Casimir bounds for Ni₆Cr₆ as a pair of 6-rings joined by one bond

Sites 1, 3, 5, 7, 9, 11 are Ni²⁺ (s = 1); sites 2, 4, 6, 8, 10, 12 are Cr³⁺ (s = 3/2). H = Σ J Sᵢ·Sⱼ over 13 bonds (model values, cm⁻¹):
J = 8 on 1–2, 1–6, 1–7, 2–3, 5–6, 7–8, 7–12, 8–9, 11–12
J = −4 on 3–4, 4–5, 9–10, 10–11
Bound E₀, the lowest of its 2,985,984 energies, by splitting H into solvable pieces.

Bounds are rounded outwards (lower ones down, upper ones up). Gaps, the slack and its shares come from the printed numbers.

If H is a sum of pieces, E₀ is at least the sum of their lowest eigenvalues. S(A) sums the spins on the sites A, so S(A)² = Σ s(s+1) + 2Σ Sᵢ·Sⱼ. Two such spins of sizes a and b, coupled to c (written a ⊗ b → c), have S(A)·S(B) = [c(c+1) − a(a+1) − b(b+1)]/2. Images are under the 8 symmetries generated by (8 12)(9 11), (2 6)(3 5) and (1 7)(2 8)(3 9)(4 10)(5 11)(6 12).

Minimizing each bond, E₀ ≥ −8×8×1×(3/2 + 1) − 8×1×(1 + 1) − 4×4×1×(3/2) = −200. That would need S₁·S(2,6,7) = −2×2.5 − 2 = −7, below its minimum −5.

A star is a site with some of its neighbours. A linear program shares the couplings among stars:
  4 S₁·S(2,6,7) ≥ −4×1×(4 + 1) = −20; likewise S₇·S(1,8,12)
  4 S₂·S(1,3) ≥ −4×(3/2)×(2 + 1) = −18; likewise S₆·S(1,5), S₈·S(7,9) and S₁₂·S(7,11)
  4 S₂·S₃ ≥ −4×1×(3/2 + 1) = −10; likewise S₅·S₆, S₈·S₉ and S₁₁·S₁₂
  −4 S₃·S₄ ≥ −4×1×(3/2) = −6; likewise S₄·S₅, S₉·S₁₀ and S₁₀·S₁₁
Pairs in several pieces get their full J: 2×4 = 8 on 1–2, 1–7, 2–3 (and pairs equivalent by symmetry). So E₀ ≥ −2×20 − 4×18 − 4×10 − 4×6 = −176.

Any state's mean energy bounds E₀ from above. A collinear state with 2, 6, 7, 9, 10, 11 down satisfies every bond and gives −8×12 − 8 − 4×6 = −128. In a coupled state Sᵢ acts as gᵢS(A) (projection theorem), with g = 1 at first. Joining A to B adds the energy K times the product S(A)·S(B), where K = Σ J gᵢgⱼ over the bonds between them:
  Align S(1,3,4) to 7/2: g = 2/7 for s = 1 and 3/7 for s = 3/2, inner bonds −4×1.5 = −6.
  Align S(7,10,11) to 7/2: g = 2/7 for s = 1 and 3/7 for s = 3/2, inner bonds −4×1.5 = −6.
  S(7,10,11) with S₁₂, 7/2 ⊗ 3/2 → 2: product (6 − 15.75 − 3.75)/2 = −6.75, K = 2×8×(2/7) = 32/7, energy −216/7; g scales by (15.75 − 6.75)/6 = 3/2 and −1/2.
  S(1,3,4) with S₂, 7/2 ⊗ 3/2 → 2: product (6 − 15.75 − 3.75)/2 = −6.75, K = 2×8×(2/7) = 32/7, energy −216/7; g scales by (15.75 − 6.75)/6 = 3/2 and −1/2.
  S(7,10,11,12) with S₉, 2 ⊗ 1 → 3: product (12 − 6 − 2)/2 = 2, K = −4×(9/14) = −18/7, energy −36/7; g scales by (6 + 2)/12 = 2/3 and 1/3.
  S(7,9,10,11,12) with S₈, 3 ⊗ 3/2 → 3/2: product (3.75 − 12 − 3.75)/2 = −6, K = 8×(2/7) + 8×(1/3) = 104/21, energy −208/7; g scales by (12 − 6)/3.75 = 8/5 and −3/5.
  S₆ with S(7…12), 3/2 ⊗ 3/2 → 3: product (12 − 3.75 − 3.75)/2 = 2.25, K = 0, energy 0; g scales by 1/2 and 1/2.
  S(1,2,3,4) with S(6…12), 2 ⊗ 3 → 1: product (2 − 6 − 12)/2 = −8, K = 8×(3/7)×(1/2) + 8×(8/35)×(3/7) = 612/245, energy −4896/245; g scales by (6 − 8)/2 = −1 and 2.
  S(1,2,3,4,6…12) with S₅, 1 ⊗ 1 → 0: product (0 − 2 − 2)/2 = −2, K = −4×(−9/14) + 8 = 74/7, energy −148/7.
So E₀ ≤ −2×6 − 2×216/7 − 36/7 − 208/7 − 4896/245 − 148/7 < −149.69, with S = 0.

method | certified E₀ | relative gap to −159.29
13 bonds | ≥ −200.00 | 26%
+ 18 stars | ≥ −176.00 | 10%
+ mixtures of S(A)², S(B)², S(A)·S(B) on pairs, ≤ 6 connected sites, stars or bicliques (<0.1 s) | ≥ −176.00 | 10%
SDP, ⟨O†O⟩ ≥ 0 for O linear in the spins (19 moments, <0.1 s) | ≥ −235.09 | 48%
SDP, O quadratic (441 moments, 0.3 s) | ≥ −160.33 | 0.65%
collinear | ≤ −128.00 | 20%
coupled | ≤ −149.69 | 6.0%
matrix-product state (57 multiplets kept, S = 0, 0.7 s) | ≤ −159.29 | 0

Uncertified ⟨Sᵢ·Sⱼ⟩, averaged over images, in the matrix-product state (coupled state in brackets): −1.82 (−1.82) on 1–2, −0.98 (−0.78) on 1–7, −2.25 (−1.96) on 2–3, 1.32 (1.39) on 3–4. The last split's slack, −159.29 + 176 = 16.71, divides among its pieces by how far their means in that state (from unrounded correlations) exceed their minima:
piece | mean | minimum | share with images
4 S₂·S(1,3) | −16.29 | −18 | 41%
4 S₂·S₃ | −9.0 | −10 | 24%
4 S₁·S(2,6,7) | −18.48 | −20 | 18%
−4 S₃·S₄ | −5.30 | −6 | 17%